Two-dimensional He in a trap, odd under reflection: a moment bootstrap for the energy, and which identities to add

Electrons 1 and 2 move in the xy plane around a fixed nucleus of charge 2. Their distances from it are a and b, and from each other u, and ∇ acts on the coordinates of both. A harmonic trap of frequency 0.4 pulls both towards the nucleus. E is the lowest level with orbital angular momentum 0 whose spatial wave function is odd under y → −y. In atomic units
  H = −∇²/2 + V, with V = −2/a − 2/b + 1/u + 2a²/25 + 2b²/25.
A large variational calculation gives E ≈ −0.79630 (computed). The task is to prove a lower bound without a basis set.

The configurations are |a − b| ≤ u ≤ a + b. The cosines of the triangle's angles at 1, 2 and the nucleus are c₁ = (a² + u² − b²)/(2au), c₂ = (b² + u² − a²)/(2bu) and c = (a² + b² − u²)/(2ab). The Cartesian coordinates x₁, y₁, x₂, y₂ are measured from the nucleus. The lowest state is unique and has no nodes beyond those that its symmetry forces, so it is χ times a function of a, b and u that is symmetric in a and b, where χ = x₁y₂ − y₁x₂. As ∇²χ = 0, ∇²(χf) = χΔf, where Δf = ∇²f + 2∇χ·∇f/χ. Then
  |∇a|² = 1, |∇b|² = 1, |∇u|² = 2, ∇a·∇b = 0, ∇a·∇u = c₁, ∇b·∇u = c₂, Δa = 3/a, Δb = 3/b, Δu = 6/u.

Let ψ be the lowest state, ⟨X⟩ the mean of X with weight |ψ|², and g = ∇ ln(ψ/χ). For any function f, ⟨f(H − E)⟩ = 0, which after integrating by parts reads
  ⟨f|g|²/2 + f(V − E) − Δf/4⟩ = 0.
For any vector field Y, integrating by parts gives
  ⟨Y·g + div Y/2⟩ = 0,
where div includes the weight |χ|², so that div(h∇v) = ∇h·∇v + hΔv. Here Y and ∇f must stay bounded near the charges, have no jumps, and grow at most like a power, so that no boundary term is left. The bootstrap keeps a few of these identities, forgets that they come from a wave function, and allows any probability distribution of the configuration and of g that satisfies them. The bound is the lowest energy of any allowed distribution. An identity that this distribution already satisfies can't improve it alone. One that it violates may not either, if other distributions tie with it. To prove a bound, add the identities with multipliers, so that f and Y become sums, and κ multiplies the virial theorem, ⟨|g|²/2 − V′/2⟩ = 0, where V′ is the derivative of V with respect to a dilation, which multiplies each term by its degree in length. Completing the square in g gives
  ⟨f(V − E) − κV′/2 − Δf/4 + div Y/2 − |Y|²/(2(f + κ))⟩ ≤ 0, provided that f ≥ 0 and f + κ ≥ 0.
So if the function in these brackets is nowhere negative with E₀ in place of E, then (E − E₀)⟨f⟩ ≥ 0, and E ≥ E₀. “Proved” means that this was verified rigorously for all configurations by Bernstein subdivision. Proved bounds are rounded down, and the gaps and their percentages come from the bounds and E as printed. Limits are for ε → 0⁺, and a vanishing probability can still add to a mean that is large there. The distributions are rounded, so they meet even the kept identities only to within about 3% of their terms.

Each round scans a list of 25 simple identities for single additions, taking each f with its matching Y. It also looks for groups, by adding all the identities up to some degree and, if they gain, dropping the least useful in turn. It sets aside additions that gain too little, are numerically doubtful, or would bring more than 8 new identities or 20 in all. Of the rest it keeps the one with the largest estimate of ln(old gap/new gap)/(n + 1), even if another has a better bound. Here n is the number of identities added, and the gap is to the computed E. Any other additions shown are picked afterwards, and only if their bounds are worse and don't nearly tie. The tests on the distributions also come afterwards, and play no part in the choice.

Start with (1) and (2):
  (1) f = 1: ⟨|g|²⟩/2 − 2⟨1/a⟩ − 2⟨1/b⟩ + ⟨1/u⟩ + 2⟨a²⟩/25 + 2⟨b²⟩/25 − E = 0.
  (2) Y = ∇a + ∇b: ⟨∇a·g⟩ + ⟨∇b·g⟩ + 3⟨1/a⟩/2 + 3⟨1/b⟩/2 = 0.
With f = 1 and Y = 1.34∇a + 1.34∇b, E ≥ −1.14 is proved, which leaves a gap of 0.34 to the computed E.
The allowed distribution with the lowest energy is about this one (computed), which no wave function has:
  probability 1 at a = 1.16, b = 1.16, u = 2.32 (in line on opposite sides of the nucleus), with g = −1.34∇a − 1.34∇b
  probability 0.055ε at a = 2 + ε, b = ε, u = 2 (electron 2 at the nucleus, in line on the same side of the nucleus), with g = −1.34∇a − 1.34∇b

Round 1. Some of the candidate identities, tested on this distribution with E = −1.14:
  (3) f = u: ⟨u|g|²⟩/2 − 3⟨1/u⟩/2 + 1 − 2⟨u/a⟩ − 2⟨u/b⟩ + 2⟨a²u⟩/25 + 2⟨b²u⟩/25 − E⟨u⟩ = 0.
    Here the left side is 4.17 − 0.65 + 1.00 − 4.00 − 4.22 + 0.25 + 0.25 + 2.64 ≈ −0.56.
  (4) Y = u∇a + u∇b: ⟨u∇a·g⟩ + ⟨u∇b·g⟩ + ⟨c₁ + c₂⟩/2 + 3⟨u/a⟩/2 + 3⟨u/b⟩/2 = 0.
    Here the left side is −3.11 − 3.11 + 1.00 + 3.00 + 3.17 ≈ 0.95.
  (5) The virial theorem, from ⟨[H, G]⟩ = 0 for the generator G of dilations: ⟨|g|²⟩/2 − ⟨1/a⟩ − ⟨1/b⟩ + ⟨1/u⟩/2 − 2⟨a²⟩/25 − 2⟨b²⟩/25 = 0.
    Here the left side is 1.80 − 0.86 − 0.92 + 0.22 − 0.11 − 0.11 ≈ 0.02.
  (6) Y = ∇u: ⟨∇u·g⟩ + 3⟨1/u⟩ = 0.
    Here the left side is −2.68 + 1.29 ≈ −1.39.
  (7) Y = a∇u + b∇u: ⟨(a + b)∇u·g⟩ + ⟨c₁ + c₂⟩/2 + 3⟨a/u⟩ + 3⟨b/u⟩ = 0.
    Here the left side is −6.22 + 1.00 + 1.50 + 1.50 ≈ −2.22.
  (8) Y = a∇b + b∇a: ⟨b∇a·g⟩ + ⟨a∇b·g⟩ + 3⟨a/b⟩/2 + 3⟨b/a⟩/2 = 0.
    Here the left side is −1.55 − 1.55 + 1.67 + 1.50 ≈ 0.07.
Adding identities to those kept so far would give (computed):
  (3) and (4): E ≥ −0.98
  (5): no gain (meaning under about 1% of what is left to gain)
  (6): E ≥ −0.97
  (7): no gain
  (8): no gain
Keep (6). With f = 1 and Y = 1.41∇a + 1.41∇b − 0.13∇u, E ≥ −0.974 is proved, which leaves a gap of 0.18.
The allowed distribution with the lowest energy is about this one (computed), which no wave function has:
  probability 0.8 at a = 1.24, b = 1.24, u = 2.04 (111° apart as seen from the nucleus), with g = −1.41∇a − 1.41∇b + 0.13∇u
  probability 0.2 at a = 2, b = 0.55, u = 1.45 (in line on the same side of the nucleus), with g = −1.41∇a − 1.41∇b + 0.13∇u

Round 2. Some of the candidate identities, tested on this distribution with E = −0.974:
  (9) f = a + b: ⟨(a + b)|g|²⟩/2 − 3⟨1/a⟩/4 − 3⟨1/b⟩/4 − 4 − 2⟨a/b⟩ + ⟨a/u⟩ − 2⟨b/a⟩ + ⟨b/u⟩ + 2⟨a³⟩/25 + 2⟨a²b⟩/25 + 2⟨ab²⟩/25 + 2⟨b³⟩/25 − E⟨a + b⟩ = 0.
    Here the left side is 4.40 − 0.56 − 0.76 − 4.00 − 3.05 + 0.76 − 1.71 + 0.56 + 0.25 + 0.16 + 0.13 + 0.12 + 2.43 ≈ −1.27.
  (8) as above.
    Here the left side is −1.43 − 1.91 + 2.29 + 1.28 ≈ 0.23.
  (10) Y = a∇a + b∇b: ⟨a∇a·g⟩ + ⟨b∇b·g⟩ + 4 = 0.
    Here the left side is −1.80 − 1.46 + 4.00 ≈ 0.74.
  (11) f = a² + b²: ⟨(a² + b²)|g|²⟩/2 − 4 − 2⟨a²/b⟩ + ⟨a²/u⟩ − 2⟨a⟩ − 2⟨b²/a⟩ + ⟨b²/u⟩ − 2⟨b⟩ + 2⟨a⁴⟩/25 + 4⟨a²b²⟩/25 + 2⟨b⁴⟩/25 − E⟨a² + b²⟩ = 0.
    Here the left side is 5.92 − 4.00 − 4.89 + 1.15 − 2.78 − 2.04 + 0.64 − 2.20 + 0.41 + 0.34 + 0.15 + 3.23 ≈ −4.07.
  (12) Y = a²∇b + b²∇a: ⟨b²∇a·g⟩ + ⟨a²∇b·g⟩ + 3⟨a²/b⟩/2 + 3⟨b²/a⟩/2 = 0.
    Here the left side is −1.68 − 2.83 + 3.67 + 1.53 ≈ 0.69.
  (13) Y = a²∇a + b²∇b: ⟨a²∇a·g⟩ + ⟨b²∇b·g⟩ + 5⟨a⟩/2 + 5⟨b⟩/2 = 0.
    Here the left side is −2.63 − 1.70 + 3.48 + 2.76 ≈ 1.91.
  (3) as above.
    Here the left side is 3.36 − 0.80 + 1.00 − 2.92 − 3.69 + 0.29 + 0.21 + 1.87 ≈ −0.68.
  (4) as above.
    Here the left side is −2.50 − 2.57 + 0.66 + 2.19 + 2.77 ≈ 0.55.
Adding identities to those kept so far would give (computed):
  (8), (9) and (10): E ≥ −0.923
  (11), (12) and (13): E ≥ −0.863
  (3) and (4): E ≥ −0.949
  (10): E ≥ −0.933
Keep (11), (12) and (13). Leaving one of them out would give, for example (computed):
  (11) and (12) alone: E ≥ −0.967
With f = 1 + 0.079a² + 0.079b² and Y = (1.335 + 0.2a² + 0.14b²)∇a + (1.335 + 0.14a² + 0.2b²)∇b − 0.144∇u, E ≥ −0.865 is proved, which leaves a gap of 0.069.
The allowed distribution with the lowest energy is about this one (computed), which no wave function has:
  probability 0.35 at a = 2.36, b = 0.69, u = 1.67 (in line on the same side of the nucleus), with g = −1.7∇a − 1.5∇b + 0.097∇u
  probability 0.33 at a = 0.95, b = 0.95, u = 1.79 (141° apart as seen from the nucleus), with g = −1.44∇a − 1.44∇b + 0.13∇u
  probability 0.32 at a = 1.8, b = 1.6, u = 2.7 (105° apart as seen from the nucleus), with g = −1.61∇a − 1.58∇b + 0.099∇u
  probability 0.23ε² at a = ε + ε², b = ε², u = ε (both at the nucleus, in line on the same side of the nucleus), with g = −1.34∇a − 1.34∇b + 0.14∇u

Round 3. Some of the candidate identities, tested on this distribution with E = −0.865:
  (5) as above.
    Here the left side is 2.21 − 0.67 − 1.28 + 0.26 − 0.26 − 0.10 ≈ 0.16.
  (14) f = au + bu: ⟨(au + bu)|g|²⟩/2 − ⟨c₁ + c₂⟩/2 − 3⟨a/u⟩/2 − 3⟨u/a⟩/4 − 3⟨b/u⟩/2 − 3⟨u/b⟩/4 + ⟨a⟩ − 2⟨au/b⟩ − 2⟨bu/a⟩ + ⟨b⟩ − 4⟨u⟩ + 2⟨a³u⟩/25 + 2⟨a²bu⟩/25 + 2⟨ab²u⟩/25 + 2⟨b³u⟩/25 − E⟨au + bu⟩ = 0.
    Here the left side is 13.3 − 0.6 − 1.3 − 1.0 − 0.8 − 1.5 + 1.7 − 7.1 − 3.1 + 1.1 − 8.2 + 1.1 + 0.6 + 0.4 + 0.3 + 5.1 ≈ 0.0.
  (15) Y = au∇a + bu∇b: ⟨au∇a·g⟩ + ⟨bu∇b·g⟩ + 4⟨u⟩ + ⟨ac₁⟩/2 + ⟨bc₂⟩/2 = 0.
    Here the left side is −5.33 − 3.46 + 8.16 + 0.80 + 0.22 ≈ 0.39.
  (10) as above.
    Here the left side is −2.62 − 1.57 + 4.00 ≈ −0.19.
  (16) Y = au∇b + bu∇a: ⟨bu∇a·g⟩ + ⟨au∇b·g⟩ + 3⟨au/b⟩/2 + 3⟨bu/a⟩/2 + ⟨ac₂⟩/2 + ⟨bc₁⟩/2 = 0.
    Here the left side is −3.50 − 5.28 + 5.34 + 2.29 − 0.04 + 0.48 ≈ −0.71.
Adding identities to those kept so far would give (computed):
  (5): E ≥ −0.858
  (10): no gain
  (14), (15) and (16): E ≥ −0.840
Keep (14), (15) and (16). Leaving one of them out would give, for example (computed):
  (14) and (15) alone: E ≥ −0.849
  (14) and (16) alone: E ≥ −0.844
With f = 1 + 0.043a² + 0.043b² and Y = (1.334 + 0.1a² + 0.05au + 0.115b² − 0.05bu)∇a + (1.334 + 0.115a² − 0.05au + 0.1b² + 0.05bu)∇b − 0.146∇u, E ≥ −0.841 is proved, which leaves a gap of 0.045.
The allowed distribution with the lowest energy is about this one (computed), which no wave function has:
  probability 0.682 at a = 1.89, b = 1.02, u = 1.93 (77° apart as seen from the nucleus), with g = −1.58∇a − 1.47∇b + 0.12∇u
  probability 0.17 at a = 1.78, b = 0.9, u = 1.82 (78° apart as seen from the nucleus), with g = −1.56∇a − 1.45∇b + 0.12∇u
  probability 0.072 at a = 2, b = 1.1, u = 2 (74° apart as seen from the nucleus), with g = −1.6∇a − 1.49∇b + 0.12∇u
  probability 0.042 at a = 3.4, b = 0.8, u = 4.2 (in line on opposite sides of the nucleus), with g = −2.04∇a − 1.43∇b + 0.096∇u
  probability 0.034 at a = 1.39, b = 0.28, u = 1.11 (in line on the same side of the nucleus), with g = −1.47∇a − 1.38∇b + 0.13∇u
  probability 0.33ε² at a = ε + ε², b = ε², u = ε (both at the nucleus, in line on the same side of the nucleus), with g = −1.33∇a − 1.33∇b + 0.15∇u

Round 4. Some of the candidate identities, tested on this distribution with E = −0.841:
  (3) as above.
    Here the left side is 4.32 − 0.79 + 1.00 − 2.04 − 4.24 + 0.67 + 0.15 + 1.67 ≈ 0.74.
  (4) as above.
    Here the left side is −3.00 − 2.83 + 0.58 + 1.53 + 3.18 ≈ −0.54.
  (9) as above.
    Here the left side is 6.26 − 0.40 − 1.07 − 4.00 − 4.16 + 0.98 − 1.02 + 0.50 + 0.63 + 0.30 + 0.15 + 0.08 + 2.44 ≈ 0.69.
  (5) as above.
    Here the left side is 2.15 − 0.53 − 1.43 + 0.26 − 0.31 − 0.08 ≈ 0.06.
  (8) as above.
    Here the left side is −1.45 − 2.75 + 3.12 + 0.77 ≈ −0.31.
  (17) Y = u∇u: ⟨u∇u·g⟩ + 4 = 0.
    Here the left side is −3.32 + 4.00 ≈ 0.68.
Adding identities to those kept so far would give (computed):
  (3), (4), (5), (8) and (9): E ≥ −0.819
  (17): E ≥ −0.832
  (4): E ≥ −0.838
Keep (3), (4), (5), (8) and (9). Leaving one of them out would give, for example (computed):
  (3), (4), (5) and (9) alone: E ≥ −0.829
  (3), (4), (8) and (9) alone: E ≥ −0.828
With f = 1 + 0.22a + 0.22b + 0.65u + 0.007a² − 0.003au + 0.007b² − 0.003bu, Y = (1.843 + 0.4b + 0.7u + 0.13a² + 0.2au + 0.087b² − 0.07bu)∇a + (1.843 + 0.4a + 0.7u + 0.087a² − 0.07au + 0.13b² + 0.2bu)∇b − 0.066∇u and κ = 0.4, E ≥ −0.82 is proved, which leaves a gap of 0.024.
The allowed distribution with the lowest energy is about this one (computed), which no wave function has:
  probability 0.362 at a = 0.91, b = 0.91, u = 1.57 (119° apart as seen from the nucleus), with g = −1.3∇a − 1.3∇b + 0.023∇u
  probability 0.21 at a = 1.63, b = 0.49, u = 1.14 (in line on the same side of the nucleus), with g = −1.35∇a − 1.35∇b + 0.025∇u
  probability 0.18 at a = 2.08, b = 1.87, u = 2.58 (81° apart as seen from the nucleus), with g = −1.51∇a − 1.49∇b + 0.017∇u
  probability 0.16 at a = 2.2, b = 1.7, u = 2.6 (83° apart as seen from the nucleus), with g = −1.53∇a − 1.47∇b + 0.017∇u
  probability 0.088 at a = 2.915, b = 0.615, u = 3.53 (in line on opposite sides of the nucleus), with g = −1.69∇a − 1.33∇b + 0.015∇u

Round 5. Some of the candidate identities, tested on this distribution with E = −0.82:
  (7) as above.
    Here the left side is −4.92 + 0.62 + 2.59 + 1.65 ≈ −0.06.
  (17) as above.
    Here the left side is −3.86 + 4.00 ≈ 0.14.
  (18) Y = ab∇a + ab∇b: ⟨ab∇a·g⟩ + ⟨ab∇b·g⟩ + 2⟨a⟩ + 2⟨b⟩ = 0.
    Here the left side is −2.83 − 2.73 + 3.31 + 2.19 ≈ −0.06.
  (19) Y = u²∇u: ⟨u²∇u·g⟩ + 5⟨u⟩ = 0.
    Here the left side is −9.61 + 9.99 ≈ 0.38.
  (20) Y = u²∇a + u²∇b: ⟨u²∇a·g⟩ + ⟨u²∇b·g⟩ + 3⟨u²/a⟩/2 + 3⟨u²/b⟩/2 + ⟨u(c₁ + c₂)⟩ = 0.
    Here the left side is −6.78 − 6.31 + 3.89 + 6.90 + 2.75 ≈ 0.45.
  (10) as above.
    Here the left side is −2.40 − 1.53 + 4.00 ≈ 0.07.
Adding identities to those kept so far would give (computed):
  (7): E ≥ −0.8180
  (17): E ≥ −0.8184
  (18): E ≥ −0.8175
  (17), (19) and (20): E ≥ −0.8090
  (10): E ≥ −0.8184
Keep (17), (19) and (20). Leaving one of them out would give, for example (computed):
  (17) and (19) alone: E ≥ −0.8183
  (17) and (20) alone: E ≥ −0.8153
With f = 1 − 0.006a − 0.006b + 0.246u + 0.0316a² − 0.0122au + 0.0316b² − 0.0122bu, Y = (1.464 + 0.14b + 0.12u + 0.092a² + 0.04au + 0.0743b² − 0.09bu + 0.054u²)∇a + (1.464 + 0.14a + 0.12u + 0.0743a² − 0.09au + 0.092b² + 0.04bu + 0.054u²)∇b + (−0.228 + 0.11u − 0.021u²)∇u and κ = 0.11, E ≥ −0.8095 is proved, which leaves a gap of 0.013.
One more round was tried, but did not end in a better proved bound.

With 17 identities, the gap is 3.8% of the first one.